10 particles with the Gaussian core exp(−2r²) in a periodic 3D cell

10 identical classical particles lie in a periodic cell of volume 10, which is a cube. They and their images interact by v(r) = exp(−2r²). Enclose e₀, the least value of the energy per particle e.

Bounds, including those on the frustration, are rounded outwards (lower ones down, upper ones up). Gaps come from the printed bounds.

The edges are 2.154, 2.154, 2.154, and the wave exp(2πik·x) with indices (n₁ n₂ n₃) has k² = q/4.642, where q = n₁² + n₂² + n₃². Take Ewald's split v = s + w with w = v and s = 0, as this Gaussian is wide, and let a hat denote the Fourier transform. Then e = b + ½ Σ s(r) + ½ Σ m ŵ(k). The first sum is over a particle's partners and images, averaged over particles, and the second over k ≠ 0, with m = |Σ exp(2πik·x)|²/100. The constant is b = [ŵ(0) − w(0)]/2 = 0.48435. Both sums are nonnegative, so e₀ ≥ 0.4843.

A Bravais lattice fits if its reciprocal basis has integer indices with determinant ±10. The best found are:
basis | q | first three r (partners) | ½ Σ m ŵ | e, at most
(1 0 2) (2 −1 0) (1 2 0) | 5, 5, 5 | 0.987 (2), 1.055 (2), 1.077 (2) | 0.0330 | 0.5174
(0 2 0) (1 −1 −2) (2 −1 1) | 4, 6, 6 | 0.963 (4), 1.275 (8), 1.363 (4) | 0.0415 | 0.5259
(0 2 0) (1 0 2) (2 −1 −1) | 4, 5, 6 | 0.963 (4), 1.18 (4), 1.363 (4) | 0.0447 | 0.5291
(0 2 0) (1 0 2) (2 0 −1) | 4, 5, 5 | 0.963 (4), 1.077 (2), 1.363 (4) | 0.0480 | 0.5324
The best of 304 numerical descents is lower by 0.0016. Its fractional coordinates are about (0 0 0), (0.11 0.5 0.89), (0.24 0.65 0.33), (0.27 0.19 0.55), (0.44 0.15 0.13), (0.45 0.81 0.73), (0.66 0.69 0.16), (0.67 0.35 0.76), (0.84 0.31 0.34), (0.87 0.85 0.56). A particle's nearest partners average 0.8 at 0.98, 0.4 at 1.00, 3.2 at 1.04–1.05, 0.8 at 1.08, 1.2 at 1.13 and 0.8 at 1.16, and its verified energy gives e₀ ≤ 0.5158.

Following Delsarte and Yudin, move a function g(x) = Σ g_k cos(2πk·x)/10 from the first sum to the second. Both stay nonnegative if g lies below s summed over images and g_k ≥ −ŵ(k), and the bound rises by [g₀ − g(0)]/2. Linear programs find g, and Taylor bounds on boxes prove the inequality. Gaps are relative to the 0.0315 between b and the upper bound. Unused waves have g_k = 0, so their ½ Σ m ŵ is dropped, which is listed for the best trial on the same scale. The relaxed (dual) optimum can give an unused wave an impossible m ≤ −0.002, and the first with k² < 5.5 is named.
q up to | waves | lower bound | gap | dropped | violated | seconds
1 | 6 | no gain | – | 100% | – | 0.04
3 | 26 | no gain | – | 99% | – | 0.04
5 | 56 | 0.4971 | 59% | 28% | m(3 1 0) = −0.029 | 0.1
11 | 170 | 0.5106 | 17% | under 0.1% | m(2 2 2) = −0.52 | 0.2
17 | 304 | 0.5117 | 13% | under 0.1% | – | 0.3
22 | 460 | 0.5117 | 13% | under 0.1% | – | 0.2
So 0.5117 ≤ e₀ ≤ 0.5158.

Some waves of the best certificate, with m averaged over those related by symmetry (uncertified; 0 means zero within the solvers' tolerance):
indices | number | q | k | ŵ | ŵ + g_k | m, relaxed | m, trial
(1 0 0) | 6 | 1 | 0.464 | 0.680 | 0.605 | 0 | 1×10⁻⁶
(1 1 0) | 12 | 2 | 0.656 | 0.235 | 0.187 | 0 | 0.0002
(1 1 1) | 8 | 3 | 0.804 | 0.0811 | 0.0502 | 0 | 6×10⁻⁵
(2 0 0) | 6 | 4 | 0.928 | 0.0280 | 0.00797 | 0 | 0.019
(2 1 0) | 24 | 5 | 1.038 | 0.00967 | 0 | 0.13 | 0.18
(2 1 1) | 24 | 6 | 1.137 | 0.00334 | 0 | 0.29 | 0.21
(2 2 0) | 12 | 8 | 1.313 | 0.000398 | 0 | 0.16 | 0.078
(2 2 1) | 24 | 9 | 1.392 | 0.000138 | 0.00056 | 0 | 0.040
(3 0 0) | 6 | 9 | 1.392 | 0.000138 | 0.00022 | 0 | 0.00074
(3 2 0) | 24 | 13 | 1.674 | 1.96×10⁻⁶ | 0.00058 | 0 | 0.065
Over all waves, and from unrounded values, the trial's ½ Σ (ŵ + g_k) m is 38% of the gap, with 11% from (3 2 0), and its pairs' s − g is the rest.

The infinite bcc crystal has e = 0.50793. This cell provably frustrates it, by between 0.0037 and 0.0079 per particle.